How many s, p, d and f electrons does Au³⁷⁺ have?

Au³⁷⁺ (molybdenum-like gold) has 42 electrons and a fixed nucleus, with H = Σᵢ(−½∇ᵢ² − 79/rᵢ) + W (continuum, nonrelativistic, atomic units), where W sums 1/rᵢⱼ over 861 pairs. Let n count the electrons with orbital angular momentum l. Bound ⟨n⟩ in an exact ground state, of energy E.

Bounds are rounded outwards (lower ones down, upper ones up). The gap and percentages come from the printed numbers.

The Hartree–Fock determinant [Kr] 4d⁶ ⁵D gives E ≤ −17064. So for any number t, a lower bound L on H + tn gives, in the ground state, t⟨n⟩ ≥ L − E ≥ L + 17064. Smearing the 42 electrons to Gaussians of width s lowers their repulsion, and their difference from a screening charge (charges q shaped like exp(−r²/a²)) has a positive Coulomb energy. Dropping that square gives Onsager's inequality W ≥ Σᵢu(rᵢ) − D, with u(r) = maxₛ[Σq erf(r/√(a² + s²))/r − 1/(√(2π)s)] and D = ΣΣqq′/√(π(a² + a′²)). That leaves independent electrons, whose lowest levels we add up. At t = 0, (q, a) = (1.6, 0.018), (5.5, 0.051), (16.5, 0.13), (18.4, 0.34) gives D ≤ 4040.81 (the unrounded sum of self-energies near 56.7, 237, 835, 397 and cross terms near 184, 227, 97.6, 733, 332, 941). At a few radii, with one term for each Gaussian and the smeared electron's self-energy last, adding the terms as rounded:

r | best s | u(r) | screened charge 79 − ru
0.01 | 0.013 | 76 + 117 + 142 + 61 − 31 = 365 | 75.4
0.02 | 0.015 | 62 + 111 + 141 + 61 − 27 = 348 | 72.0
0.05 | 0.024 | 31.4 + 86.9 + 134.4 + 60.5 − 16.6 = 296.6 | 64.2
0.1 | 0.039 | 16.0 + 53.5 + 115.9 + 59.0 − 10.2 = 234.2 | 55.6
0.2 | 0.067 | 8.0 + 27.5 + 78.1 + 53.9 − 6.0 = 161.5 | 46.7
0.5 | 0.17 | 3.20 + 11.00 + 32.97 + 34.49 − 2.35 = 79.31 | 39.3
1 | 0.41 | 1.60 + 5.50 + 16.48 + 18.25 − 0.97 = 40.86 | 38.1

Lower bounds on the filled levels of −½∇² − 79/r + u are 1s² −2771.00, 2s² −516.93, 2p⁶ −500.96, 3s² −167.02, 3p⁶ −159.36, 3d¹⁰ −144.77, 4s² −74.53, 4p⁶ −71.09, 4d⁶ −64.80, so E ≥ −13283.92 − 4040.81 ≥ −17325. That gap, 261 or 1.5% of the upper bound's size, gets divided by t, so t can't be small, while a large t distorts the atom.

The term tn shifts every level of one l by t, so t > 0 bounds the count from below and t < 0 from above. Each time the screening is refitted and the levels are refilled. An l that the determinant leaves empty is only lowered. The table has the best t of a round series, and, if that gives information, a smaller and a larger one.

l | t | L | count
s | 150 | −16500 | ≥ 3.7
s | 300 | −15900 | ≥ 3.8
s | 700 | −14764 | ≥ 3.2
s | −30 | −17579 | ≤ 17.2
s | −70 | −18094 | ≤ 14.8
s | −150 | −19681 | ≤ 17.5
p | 50 | −16672 | ≥ 7.8
p | 100 | −16072 | ≥ 9.9
p | 200 | −15445 | ≥ 8.0
p | −50 | −18371 | ≤ 26.2
p | −100 | −19667 | ≤ 26.1
p | −200 | −22787 | ≤ 28.7
d | 50 | −16777 | ≥ 5.7
d | 100 | −16335 | ≥ 7.2
d | 200 | −16301 | ≥ 3.8
d | −50 | −18356 | ≤ 25.9
d | −100 | −19556 | ≤ 25.0
d | −200 | −22457 | ≤ 27.0
f | −50 | −17854 | ≤ 15.8
f | −100 | −18554 | ≤ 14.9
f | −200 | −21074 | ≤ 20.1

With the p levels raised by 100, (q, a) = (1.7, 0.019), (6.2, 0.054), (16.4, 0.14), (17.5, 0.33) gives D ≤ 4047.47 and, per electron, the lower bounds 1s² −2772.21, 2s² −517.10, 2p⁶ −401.20, 3s² −166.47, 3d¹⁰ −144.34, 4s² −74.39, 4d¹⁰ −64.63, 3p⁶ −58.84, 4f² −56.63, so H + tn ≥ −12023.54 − 4047.47 ≥ −16072. Compared with t = 0, the filling has 4 more in 4d and 2 more in 4f, with 6 fewer in 4p. Hence the p count is ≥ (−16072 + 17064)/100 ≥ 9.9.

With the d levels raised by 100, (q, a) = (1.7, 0.018), (6.2, 0.052), (10.6, 0.15), (23.5, 0.32) gives D ≤ 3607.21 and, per electron, the lower bounds 1s² −2795.34, 2s² −538.47, 2p⁶ −523.70, 3s² −176.19, 3p⁶ −169.44, 4s² −76.95, 4p⁶ −73.68, 4f¹⁴ −59.83, 3d² −57.47, so H + tn ≥ −12727.38 − 3607.21 ≥ −16335. Compared with t = 0, the filling has 14 more in 4f, with 8 fewer in 3d and 6 fewer in 4d. Hence the d count is ≥ (−16335 + 17064)/100 ≥ 7.2.

With the f levels lowered by 100, (q, a) = (1.8, 0.019), (6, 0.055), (18, 0.15), (16.1, 0.32) gives D ≤ 4091.03 and, per electron, the lower bounds 1s² −2773.61, 2s² −516.94, 2p⁶ −501.54, 3s² −164.63, 3p⁶ −157.04, 4f¹⁴ −155.29, 3d¹⁰ −142.64, so H + tn ≥ −14462.30 − 4091.03 ≥ −18554. Compared with t = 0, the filling has 14 more in 4f, with 2 fewer in 4s, 6 fewer in 4p and 6 fewer in 4d. Hence the f count is ≤ (−18554 + 17064)/(−100) ≤ 14.9.

Taking the best rows, and that each count lies between 0 and 42:

l | determinant | certified
s | 2 + 2 + 2 + 2 | 3.8 to 14.8
p | 6 + 6 + 6 | 9.9 to 26.1
d | 10 + 6 | 7.2 to 25.0
f | 0 | 0.0 to 14.9

The lower bounds account for 20.9 of the 42 electrons, or 50%. The table shows a positive mean count for s, p and d, and leaves that open for f.